Particular solutions in a convex quadrilateral

The vertices are A(2, 0), B(4, 1), C(2, 2) and D(0, 1), anticlockwise. Enclose the lowest eigenvalues of the continuum −∇² with hard walls.

Bounds are rounded outwards (lower ones down, upper ones up), and the relative error ε is rounded up.

In polar coordinates about a corner, with θ = 0 on the next side and continuous across the polygon, write [ν] = J_ν(2.37r) sin νθ. If ν is a multiple of 180°/angle, this vanishes on both adjacent sides. The sum u of the terms below solves −∇²u = 2.37²u exactly, and is fitted to be small on the walls. Every fit starts from an accurate finite-element estimate of the level.

corner | angle | terms | r, θ at (2, 1) | value there
A | 126.87° | 0.9[1.419] − 0.06[4.256] + 1.87[7.094] | 1.000, 63.4° | 0.483
B | 53.13° | 0.04[3.388] | 2.000, 26.6° | 0.017
C | 126.87° | 0.9[1.419] − 0.06[4.256] + 1.86[7.094] | 1.000, 63.4° | 0.483
D | 53.13° | 0.04[3.388] | 2.000, 26.6° | 0.017

side | u at its midpoint, corner by corner | proved bound on its size along the side
AB | −0.006 − 0.003 = −0.009 | 0.025
BC | −0.006 − 0.003 = −0.009 | 0.024
CD | −0.006 − 0.003 = −0.009 | 0.024
DA | −0.003 − 0.006 = −0.009 | 0.025

On the disc of radius 0.85 about (2, 1), the angular mean of u is 1.000 J₀(2.37r), whose square integrates to 1.000²π×0.85²(J₀² + J₁²), with J₀ = 0.216 and J₁ = 0.576 at the rim. So ‖u‖ ≥ 0.926. Then ε = (wall maximum)√area/‖u‖ ≤ 0.025√4/0.926 ≤ 0.054, and Moler–Payne puts a level between 2.37²/(1 ± ε), in [5.32, 5.94]. It is λ₁, since finite elements prove λ₂ ≥ 11.3. Longer sums, with the wavenumber refitted, give:

terms | relative error ε | lower | upper | time
16 | 0.052 | 5.35 | 5.95 | 80 ms
24 | 0.00024 | 5.6671 | 5.6699 | 0.1 s
32 | 2.9×10⁻⁵ | 5.66836 | 5.66870 | 0.1 s
40 | 1.3×10⁻⁵ | 5.66845 | 5.66861 | 0.2 s
48 | 3.7×10⁻⁶ | 5.668508 | 5.668551 | 0.2 s

With one corner left out and all 32 terms placed at the others, ε is 0.011 without A (ν = 1.419), 0.011 without C (ν = 1.419), 8.3×10⁻⁵ without B (ν = 3.388) and 8.3×10⁻⁵ without D (ν = 3.388).

Higher levels are enclosed in the same way, and numbered by finite-element bounds on their neighbours.

level | the one before ≤ | the next ≥ | ε, 48 terms | enclosure
2 | 5.67 | 16.6 | 2.3×10⁻⁶ | 11.456794 to 11.456847
3 | 11.5 | 17.6 | 9.4×10⁻⁸ | 16.8373623 to 16.8373655
4 | 16.9 | 25.2 | 2.2×10⁻⁵ | 17.86154 to 17.86234